Two-sided bounds on the ionization energies of H₂NBeH

H₂NBeH is planar (yz), with N–Be–H′ in that order along the twofold axis z. It has N–H = 1.02 Å, N–Be = 1.50 Å, Be–H′ = 1.33 Å and ∠HNBe = 126°. Ĥ is the Coulomb Hamiltonian of 8 electrons (6 more are frozen) in 9 orbitals: 1b₂² 4a₁² 5a₁² 1b₁² of Hartree–Fock (RHF) in cc-pVDZ, and the lowest 5 of the 6 virtual combinations closest to the ANO-RCC-MB space. Its rounded integrals define a finite-basis problem, not the continuum one. Energies are in eV, with totals counted from E(RHF) = −70.861 Eh. The Fock levels are 1b₂ −16.91 (60% on N), 4a₁ −15.53 (70% on N), 5a₁ −12.23 (53% on H′), 1b₁ −10.66 (87% on N), 2b₂ 4.30 (96% on Be), 2b₁ 5.88 (87% on Be), 6a₁ 8.87 (59% on Be), 7a₁ 15.77 (41% on H) and 3b₂ 17.87 (58% on H). Percentages are uncertified weights of orbitals on sets of like atoms and, below, of vectors in excitations i → a of the RHF determinant (only the largest are listed).

ψ is the lowest of 1408 ¹A₁ states (in C₂v). Bound the vertical ionization energies I₁ ≤ I₂ ≤ …, counted within each symmetry, to ²B₁, ²A₁ and ²B₂ states of H₂NBeH⁺ in the same orbitals, with trial spaces of up to n + 1 holes and n particles (1h, 2h1p, …) and sharp floors under higher levels. Bounds are rounded outwards. Widths are taken from the printed bounds; other table entries, intermediate steps and diagnostics use unrounded values.

As exceptions, the intervals for I + ε and comparisons between bounds come from the printed numbers. In the tables, the Ritz value θ₁ is an upper bound, and so is rounded up.

A converged Temple bound fixes ψ's energy at −1.1880. Counted from there, Ritz values θ_j are upper bounds on I_j. Let W be the Gram matrix of their residuals, with W₁₁ = σ₁². Let β_m be level m + 1, rounded down after an untimed diagonalization and proved by a Cholesky factorization, so that I_(m+1) ≥ β_m. If θ_m < β_m, the eigenvalues of the m×m matrix θ_j δ_jk − W_jk/√((β_m − θ_j)(β_m − θ_k)) are lower bounds on I₁ to I_m (Lehmann; Temple for m = 1).

²B₁ has 1496 states, beginning with 93% 1b₁ hole, 90% 5a₁ 1b₁ → 6a₁, 82% 5a₁ 1b₁ → 6a₁ and 87% 4a₁ 5a₁ → 2b₁, and β₁ = 19.28, β₂ = 21.60 and β₃ = 22.17. The bare 1b₁ hole has θ = 10.665 + 1.188, and 51% of its variance is from 2h1p terms; its largest part is 25% 1b₂ 1b₁ → 3b₂. At 3h2p, θ₁ = 9.701, θ₂ = 19.772, W₁₁ = 4.856, W₂₂ = 22.90 and |W₁₂| = 0.6864. Temple gives I₁ ≥ 9.701 − 4.856/(19.28 − 9.701) ≈ 9.19. For m = 2 the diagonal is 9.701 − 4.856/11.899 = 9.29 and 19.772 − 22.90/1.828 = 7.24, and the coupling 0.6864/√(11.899×1.828) = 0.147, so I₁ ≥ 7.23 and I₂ ≥ 9.30.
space | size | ms | θ₁ | σ₁ | I₁ ≥ (m = 1) | I₁ ≥ (m = 2) | I₁ ≥ (m = 3) | I₂ without β₁
1h | 1 | 2 | 11.86 | 9.09 | 0.73 | – | – | –
2h1p | 19 | 5 | 10.30 | 5.21 | 7.27 | −42.80 | – | [7.89, 20.75]
3h2p | 152 | 7 | 9.71 | 2.20 | 9.19 | 7.23 | −655 | [9.33, 19.78]
4h3p | 540 | 24 | 9.637 | 0.761 | 9.576 | 9.588 | 9.581 | [18.23, 19.32]
5h4p | 1061 | 170 | 9.6300 | 0.201 | 9.6257 | 9.6265 | 9.6266 | [19.236, 19.283]
6h5p | 1395 | 350 | 9.6296 | 0.0402 | 9.6293 | 9.6293 | 9.6293 | [19.2772, 19.2808]
At 5h4p, m = 3 is 1.3 times as tight as Temple. At 3h2p, m = 3 is 1300 times looser than Temple.

²A₁ has 1552 states, beginning with 91% 5a₁ hole, 92% 4a₁ hole, 92% 5a₁ 1b₁ → 2b₁ and 82% 5a₁ 1b₁ → 2b₁, and β₁ = 14.58, β₂ = 17.36 and β₃ = 19.35. The bare 5a₁ hole has θ = 12.232 + 1.188, and 21% of its variance is from 2h1p terms; its largest part is 24% 1b₂² 5a₁ → 3b₂². At 3h2p, Temple gives I₁ ≥ 11.639 − 2.011²/(14.58 − 11.639) ≈ 10.26.
space | size | ms | θ₁ | σ₁ | I₁ ≥ (m = 1) | I₁ ≥ (m = 2) | I₁ ≥ (m = 3) | I₂ without β₁
1h | 2 | 5 | 13.43 | 7.27 | −32.21 | −103 | – | [0.05, 16.72]
2h1p | 26 | 7 | 12.74 | 6.85 | −12.65 | 2.24 | −92.39 | [5.62, 15.20]
3h2p | 166 | 9 | 11.64 | 2.01 | 10.26 | 10.92 | 2.48 | [12.90, 14.67]
4h3p | 562 | 36 | 11.60 | 1.23 | 11.08 | 11.33 | 11.39 | [14.48, 14.60]
5h4p | 1096 | 160 | 11.575 | 0.279 | 11.548 | 11.561 | 11.564 | [14.5806, 14.5891]
6h5p | 1440 | 400 | 11.5741 | 0.0596 | 11.5728 | 11.5734 | 11.5735 | [14.5884, 14.5887]
At 4h3p, m = 3 is 2.5 times as tight as Temple. At 3h2p, m = 3 is 6.6 times looser than Temple.

²B₂ has 1528 states, beginning with 93% 1b₂ hole, 90% 4a₁ 5a₁ → 2b₂, 92% 4a₁ 5a₁ → 2b₂ and 83% 1b₁² → 2b₂, and β₁ = 20.86, β₂ = 21.82 and β₃ = 23.25. The bare 1b₂ hole has θ = 16.905 + 1.188, and 54% of its variance is from 2h1p terms; its largest part is 25% 1b₂ 1b₁ → 2b₁. At 2h1p, Temple gives I₁ ≥ 16.815 − 3.997²/(20.86 − 16.815) ≈ 12.86.
space | size | ms | θ₁ | σ₁ | I₁ ≥ (m = 1) | I₁ ≥ (m = 2) | I₁ ≥ (m = 3)
1h | 1 | 2 | 18.10 | 7.48 | −2.16 | – | –
2h1p | 23 | 6 | 16.82 | 4.00 | 12.86 | – | –
3h2p | 160 | 8 | 16.41 | 1.73 | 15.73 | −10.39 | 2.92
4h3p | 552 | 28 | 16.363 | 0.546 | 16.296 | 16.307 | 16.319
5h4p | 1081 | 150 | 16.3586 | 0.140 | 16.3541 | 16.3549 | 16.3557
6h5p | 1419 | 340 | 16.3584 | 0.0230 | 16.3582 | 16.3582 | 16.3582
At 5h4p, m = 3 is 1.6 times as tight as Temple. At 3h2p, m = 2 is 39 times looser than Temple.

The best bounds, including those from β, compare with Koopmans' theorem (ε is the Fock level, as rounded) as follows, for the distinct tabulated levels enclosed to within 2 eV:
state | largest part | I | width/I | Koopmans' −ε | I + ε
1 ²B₁ | 93% 1b₁ hole | [9.6293, 9.6296] | 0.0031% | 10.66 | [−1.0307, −1.0304]
1 ²A₁ | 91% 5a₁ hole | [11.5735, 11.5741] | 0.0052% | 12.23 | [−0.6565, −0.6559]
2 ²A₁ | 92% 4a₁ hole | [14.5884, 14.5887] | 0.0021% | 15.53 | [−0.9416, −0.9413]
1 ²B₂ | 93% 1b₂ hole | [16.3582, 16.3584] | 0.0012% | 16.91 | [−0.5518, −0.5516]
2 ²B₁ | 90% 5a₁ 1b₁ → 6a₁ | [19.28, 19.2808] | 0.0041% | – | –